The best shape of cluster for the spinless t–V model on the triangular necklace at n = 1/2

Spinless fermions move on an infinite one-dimensional lattice with sites A, B and C in each cell. Each cell's bonds, with the far end's cell offset in brackets, are of three types:
  α (in triangles): A–B, A–C, with t = 1, V = 2
  β (in triangles): B–C, with t = 1, V = 2
  γ (backbone): A–A(1), with t = 0.5, V = 1
Coordination numbers are 4 for A, and 2 for B and C.

  H = Σ_bonds [−t T_ij + V q_i q_j],

with T_ij = c†_i c_j + h.c. and q_i = n_i − ½. There are n = 1/2 fermions per site, or 3/2 per cell, and e is the ground-state energy per site.

Which of these clusters of eight sites gives the highest lower bound on e? Sites are named by position, so B1 is site B of cell 1.
  (a) A0 B0 C0 A1 A2 A3 A4 A5
  (b) A0 B0 C0 A1 A2 A3 A4 B4
  (c) A0 B0 A1 A2 A3 B3 C3 A4
  (d) A0 A1 B1 C1 A2 B2 A3 A4
  (e) A0 B0 C0 A1 A2 B2 A3 B3
  (f) A0 B0 A1 B1 C1 A2 B2 A3
  (g) A0 A1 B1 C1 A2 B2 C2 A3
  (h) A0 B0 C0 A1 B1 A2 B2 C2
  (i) A0 B0 C0 A1 B1 C1 A2 B2

Bounds are rounded outwards (lower ones down, upper ones up). Gaps come from the printed numbers.

Averaging a ground state over the lattice's symmetries keeps its energy and gives equivalent terms equal means. The equivalent sites are B ~ C. So if a cluster operator h has the same total coefficient, for each type of term, as one cell of H − μ Σ q_i, then 3e = ⟨h⟩, which is at least the lowest level λ of h over all sectors of particle number. Each bound has its own best μ, and a cluster's means refer to a mixture of the lowest states of h with the right density. A cell has two α bonds, one β bond and one γ bond, so with the sites numbered as listed, equal weights are:
cluster | bonds | shape | weight of a bond (α, β, γ) | of a site (A, B)
(a) | α 12 13, β 23, γ 14 45 56 67 78 | triangle, five dangling sites | 1, 1, 1/5 | 1/6, 1
(b) | α 12 13 78, β 23, γ 14 45 56 67 | triangle, five dangling sites | 2/3, 1, 1/4 | 1/5, 2/3
(c) | α 12 56 57, β 67, γ 13 34 45 58 | triangle, five dangling sites | 2/3, 1, 1/4 | 1/5, 2/3
(d) | α 23 24 56, β 34, γ 12 25 57 78 | triangle, five dangling sites | 2/3, 1, 1/4 | 1/5, 2/3
(e) | α 12 13 56 78, β 23, γ 14 45 57 | triangle, five dangling sites | 1/2, 1, 1/3 | 1/4, 1/2
(f) | α 12 34 35 67, β 45, γ 13 36 68 | triangle, five dangling sites | 1/2, 1, 1/3 | 1/4, 1/2
(g) | α 23 24 56 57, β 34 67, γ 12 25 58 | two triangles, two dangling sites | 1/2, 1/2, 1/3 | 1/4, 1/2
(h) | α 12 13 45 67 68, β 23 78, γ 14 46 | two triangles, one dangling site | 2/5, 1/2, 1/2 | 1/3, 2/5
(i) | α 12 13 45 46 78, β 23 56, γ 14 47 | two triangles, two dangling sites | 2/5, 1/2, 1/2 | 1/3, 2/5

Upper bounds come from trial states. Uncorrelated sites, filled at random, have energy 0. A Hartree–Fock state in a doubled cell (densities that differ by up to 0.30 on equivalent sites) gives e ≤ −0.7607. Matrix-product states of bond dimension 16 and 40 give e ≤ −0.7642 and −0.7643. A gap is the distance from a lower bound to −0.7643, relative to the energy 0.7643 gained over the uncorrelated sites.

Each bound is at its best μ. N lists the particle numbers in one optimal mixture, with uncertified probabilities.
cluster | equal weights | optimized weights | gap | N | seconds
(a) | −0.8927 | −0.8054 | 5.4% | 4 (0.78), 5 (0.22) | 0.4
(b) | −1.0897 | −0.8054 | 5.4% | 3 (0.15), 4 (0.55), 5 (0.30) | 0.4
(c) | −1.0758 | −0.7924 | 3.7% | 3 (0.09), 4 (0.61), 5 (0.25), 6 (0.05) | 0.3
(d) | −1.0696 | −0.7917 | 3.6% | 4 (0.82), 5 (0.12), 6 (0.06) | 0.3
(e) | −1.1488 | −0.8061 | 5.5% | 3 (0.082), 4 (0.785), 5 (0.091), 6 (0.042) | 0.4
(f) | −1.1044 | −0.7922 | 3.7% | 4 (0.85), 5 (0.15) | 0.4
(g) | −0.8418 | −0.7819 | 2.3% | 4 (0.84), 5 (0.16) | 0.1
(h) | −0.8638 | −0.7883 | 3.1% | 3 (0.20), 4 (0.56), 5 (0.24) | 0.1
(i) | −0.9173 | −0.7854 | 2.8% | 3 (0.19), 4 (0.57), 5 (0.24) | 0.4

Cluster (g) is best either way. Here a cluster with more bonds always gives the better optimized bound. Reweighting helps (e) most, by 0.3427.

The weights of (e), at μ = 1.06, round to
  h = −1.96(T_12 + T_13)/2 − 0.04 T_56 − T_23 − 0.16 T_14 − 0.31 T_45 − 0.03 T_57 + 4.01(q_1 q_2 + q_1 q_3)/2 − 0.01 q_5 q_6 + 2 q_2 q_3 + 0.88 q_1 q_4 + 0.01 q_4 q_5 + 0.11 q_5 q_7 − 0.86 q_1 − 0.11 q_4 − 0.08 q_5 − 0.01 q_7 − 2.12(q_2 + q_3)/2.
With 0, 1, 2, … fermions the lowest levels are about 3.34, −1.78, −2.35, −2.419, −2.420, −2.420, −2.413, −2.22, 0.16. The proved minimum gives e ≥ −2.4197/3 ≥ −0.8066. A separate certificate, not shown, has less rounded coefficients, and its own minimum over all particle numbers gives −0.8061.

The weights of (i), at μ = 1.13, round to
  h = −1.33(T_12 + T_13)/2 − 0.67(T_45 + T_46)/2 − 0.86 T_23 − 0.14 T_56 − 0.21 T_14 − 0.29 T_47 + 3.48(q_1 q_2 + q_1 q_3)/2 + 0.52(q_4 q_5 + q_4 q_6)/2 + 1.57 q_2 q_3 + 0.43 q_5 q_6 + 0.84 q_1 q_4 + 0.16 q_4 q_7 − 0.6 q_1 − 0.48 q_4 − 0.05 q_7 − 1.72(q_2 + q_3)/2 − 0.54(q_5 + q_6)/2.
The levels are about 3.44, −0.62, −2.05, −2.356, −2.359, −2.359, −2.351, −1.96, 0.05. The proved minimum gives e ≥ −2.3592/3 = −0.7864. A separate certificate with less rounded coefficients gives −0.7854.

For (g), at μ = 1.25, h is the sum over rows of the coefficient times the average of the operators.
operators | equal share | mean at equal shares (uncertified) | optimized coefficient, rounded
T_ij on γ bonds, total −0.5:
  T_12, T_58 | 2/3 | 0.56 | −0.26
  T_25 | 1/3 | 0.10 | −0.24
q_i q_j on γ bonds, total 1:
  q_1 q_2, q_5 q_8 | 2/3 | −0.15 | 0.31
  q_2 q_5 | 1/3 | 0.02 | 0.69
q_i on A, total −1.25:
  q_1, q_8 | 1/2 | 0.37 | −0.17
  q_2, q_5 | 1/2 | −0.18 | −1.08
The terms that leave no choice add −2(T_23 + T_24 + T_56 + T_57)/4 − (T_34 + T_67)/2 + 4(q_2 q_3 + q_2 q_4 + q_5 q_6 + q_5 q_7)/4 + 2(q_3 q_4 + q_6 q_7)/2 − 2.5(q_3 + q_4 + q_6 + q_7)/4.
The levels are about 3.62, 0.75, −1.80, −2.21, −2.346, −2.346, −2.30, −1.58, −0.13. The proved minimum gives e ≥ −2.3461/3 ≥ −0.7821. A separate certificate with less rounded coefficients gives −0.7819. Equal weights let ⟨q_1⟩ exceed ⟨q_2⟩ by 0.55, and the optimum brings both to about 0.08.

The gap 0.0176 of (g) splits among the terms of H by the difference of their uncertified means:
term | coefficient per site | mean in the bound | in the best trial state | part of the gap
T_ij on α bonds | −2/3 | 0.2912 | 0.2768 | 0.0096
T_ij on β bonds | −1/3 | 0.8735 | 0.9032 | −0.0099
T_ij on γ bonds | −1/6 | 0.5627 | 0.5012 | 0.0103
q_i q_j on α bonds | 4/3 | −0.0285 | −0.0241 | 0.0059
q_i q_j on β bonds | 2/3 | −0.1923 | −0.2016 | −0.0062
q_i q_j on γ bonds | 1/3 | −0.1096 | −0.0860 | 0.0079

Two shapes can share H, each adding its own λ. Pairing (g) with (a), (b), (c), (d), (e), (f), (h) or (i) gains nothing at this precision.

Result: −0.7819 ≤ e ≤ −0.7643, a gap of 2.3%. The lower bound comes from the separate certificate for cluster (g).

With V set to zero, the optimized bounds become (a) −0.6037, (b) −0.6037, (c) −0.5965, (d) −0.5957, (e) −0.6043, (f) −0.5959, (g) −0.5886, (h) −0.5915 and (i) −0.5903, so the lead is unchanged.